Cutting a C₂₃H₁₇ radical with four hexagons into fragments: lower bounds in the extended Hubbard model

The molecule is C₂₃H₁₇, with the SMILES [CH2]C(=Cc1ccccc1)c1cc2ccccc2c2ccccc12. Its 23 carbons, numbered in that order, have one π orbital each, and the 26 bonds are 1–2–…–9, 10–11–…–23, 2–10, 4–9, 10–23, 12–17 and 18–23. The Hamiltonian is H = −t Σ hᵢⱼ + U Σ nᵢ↑nᵢ↓ + V Σ (nᵢ − 1)(nⱼ − 1), where hᵢⱼ = Σσ (c†ᵢσ cⱼσ + h.c.) hops along a bond. Here t = 1, U = 4 and V = 1.5 on the bonds, so energies are in units of t.

We bound E₀, the lowest energy of this finite lattice model with 23 π electrons, using interacting pieces of at most six atoms.

Bounds are rounded outwards (lower ones down, upper ones up, after a tiny safety margin that can shift even round values). Gaps and percentages come from the printed numbers.

From above, the best determinant found gives −16.565 and a matrix-product state of bond dimension 300 gives E₀ ≤ −19.027, with a hopping energy of −28.4. For a lower bound, put xᵢ = nᵢ − 1 and qᵢ = xᵢ²/2. Since Σxᵢ = 0, the on-site terms equal 4Σqᵢ. If H is cut into pieces, E₀ is at least the sum of their lowest eigenvalues, each taken over all electron numbers N and spins S (Anderson's bound).

Start with the bonds. Each term is shared equally among those of the 26 pieces that contain it. Like pieces share a row.

piece | how many | N, S | energy ≥
−h₁₂ + 4q₁ + (4/3)q₂ + (3/2)x₁x₂ | 1 | 2, 0 | −1.5001
−h₂₃ + (4/3)q₂ + 2q₃ + (3/2)x₂x₃ | 10 | 2, 0 | −1.9185
−h₂,₁₀ + (4/3)(q₂ + q₁₀) + (3/2)x₂x₁₀ | 5 | 2, 0 | −2.0851
−h₅₆ + 2(q₅ + q₆) + (3/2)x₅x₆ | 10 | 2, 0 | −1.7656

So E₀ ≥ −1.5001 − 10×1.9185 − 5×2.0851 − 10×1.7656 = −48.7666. The pieces' ground states disagree: ⟨q₂⟩ is 0.180 in {1, 2} but 0.260 in {2, 10} (the symmetry-averaged trial state has 0.172). Moving a little of a term to the piece where it contributes the higher energy raises the sum.

The next table tunes the shares, then adds a free-electron piece that spans the whole graph (its minimum is −Σ|one-electron levels|), and then lets overlapping pieces trade terms Sᵢ·Sⱼ, xᵢxⱼ and longer hops that cancel in the sum. A piece that lies inside a larger one is dropped. A linking piece is a bond that those rings miss, with its neighbours if that makes at most six.

pieces | how many | atoms in each | equal | tuned | free piece | trades | gap/hopping energy | seconds
bonds | 26 | 2 | −48.77 | −48.62 | −30.30 | −30.30 | 40% | 4.0
stars (an atom and its neighbours) | 22 | 3–4 | −26.65 | −22.82 | −22.81 | −22.66 | 13% | 5.2
connected triples | 36 | 3 | −29.73 | −26.47 | −24.52 | −24.26 | 18% | 9.3
hexagons with linking pieces | 7 | 5–6 | −24.54 | −22.87 | −21.89 | −21.58 | 9.0% | 26
connected sets of four | 57 | 4 | −30.08 | −22.48 | −22.47 | −21.47 | 8.6% | 88
bonds with all their neighbours | 25 | 4–6 | −26.57 | −22.04 | −22.04 | −20.79 | 6.2% | 72

For the bonds with all their neighbours, the three steps remove 60%, 0% and 17% of the equal shares' gap. The connected sets of four end above the hexagons with linking pieces, although the latter have up to six atoms.

Here is a whole certificate on the hexagons with linking pieces, with the shares from the column “free piece” rounded. A piece's slack is its mean in the trial state less its bound.

piece | copies | N, S | energy ≥ | slack
−0.4(h₁₂ + h₂₃) − 0.2h₂,₁₀ − 0.1h₃₄ + 1.3(q₁ + q₃) + 1.5q₂ + 0.1q₄ + 0.4x₁x₂ + 0.6x₂x₃ + 0.3x₂x₁₀ + 0.2x₃x₄ | 1 | 5, 1/2 | −0.828 | 0.088
−0.6h₁₂ − 0.5(h₂₃ + h₁₀,₁₁) − 0.7h₂,₁₀ − 0.4h₁₀,₂₃ + 2.7q₁ + 2.6q₂ − 0.1q₃ + 4.3q₁₀ + 0.4q₁₁ + 1.1q₂₃ + 1.1x₁x₂ + 0.3x₂x₃ + 1.2x₂x₁₀ + 0.9x₁₀x₁₁ + 1.7x₁₀x₂₃ | 1 | 5, 1/2 or 7, 1/2 | −1.977 | 0.315
−0.1h₂₃ − 0.9h₃₄ − 0.8(h₄₅ + h₄₉) − 0.1q₂ + 2.8q₃ + 4.5q₄ + 0.5(q₅ + q₉) + 0.6x₂x₃ + 1.3x₃x₄ + x₄x₅ + x₄x₉ | 1 | 5, 1/2 | −2.052 | 0.292
−0.2(h₄₅ + h₄₉) − (h₅₆ + h₆₇ + h₇₈ + h₈₉) − 0.6q₄ + 3.5(q₅ + q₉) + 4(q₆ + q₇ + q₈) + 0.5(x₄x₅ + x₄x₉) + 1.5(x₅x₆ + x₆x₇ + x₇x₈ + x₈x₉) | 1 | 5, 1/2 or 7, 1/2 | −3.614 | 0.170
−0.3(h₁₀,₁₁ + h₁₂,₁₇) − 0.1(h₁₀,₂₃ + h₁₈,₂₃) − 0.4h₁₁,₁₂ − 0.3q₁₀ + 3.6q₁₁ + 2q₁₂ + 2.1q₁₇ + 1.3q₁₈ + 0.3q₂₃ + 0.6x₁₀x₁₁ − 0.2x₁₀x₂₃ + 1.5(x₁₁x₁₂ + x₁₇x₁₈) + 0.5x₁₂x₁₇ + 0.1x₁₈x₂₃ | 1 | 5, 1/2 or 7, 1/2 | −0.791 | 0.584
−0.5h₁₂,₁₃ − (h₁₃,₁₄ + h₁₄,₁₅) − 0.9h₁₅,₁₆ − 0.4h₁₆,₁₇ + 2q₁₂ + 4(q₁₃ + q₁₄ + q₁₅ + q₁₆) + 1.9q₁₇ + 1.5(x₁₂x₁₃ + x₁₃x₁₄ + x₁₄x₁₅ + x₁₅x₁₆ + x₁₆x₁₇) + x₁₂x₁₇ | 1 | 6, 0 | −2.842 | 0.320
−0.5h₁₈,₁₉ − 0.2h₁₈,₂₃ − 0.9(h₁₉,₂₀ + h₂₁,₂₂) − h₂₀,₂₁ − 0.6h₂₂,₂₃ + 2.7q₁₈ + 4(q₁₉ + q₂₀ + q₂₁ + q₂₂) + 2.6q₂₃ + 1.5(x₁₈x₁₉ + x₁₉x₂₀ + x₂₀x₂₁ + x₂₁x₂₂ + x₂₂x₂₃) + 1.4x₁₈x₂₃ | 1 | 6, 0 | −3.013 | 0.390
−0.1(h₂,₁₀ + h₁₅,₁₆ + h₁₉,₂₀ + h₂₁,₂₂) − 0.2h₁₀,₁₁ − 0.5(h₁₀,₂₃ + h₁₂,₁₃ + h₁₈,₁₉) − 0.6(h₁₁,₁₂ + h₁₆,₁₇) − 0.7(h₁₂,₁₇ + h₁₈,₂₃) − h₁₇,₁₈ − 0.4h₂₂,₂₃ | 1 | free | −6.878 | 0.807

So E₀ ≥ −0.828 − 1.977 − 2.052 − 3.614 − 0.791 − 2.842 − 3.013 − 6.878 = −21.995. The slacks add up to 2.966, which is this certificate's gap up to rounding, and 27% of that lies in the free piece. The best entry in the table of all the cuts gives −20.79 ≤ E₀ ≤ −19.027.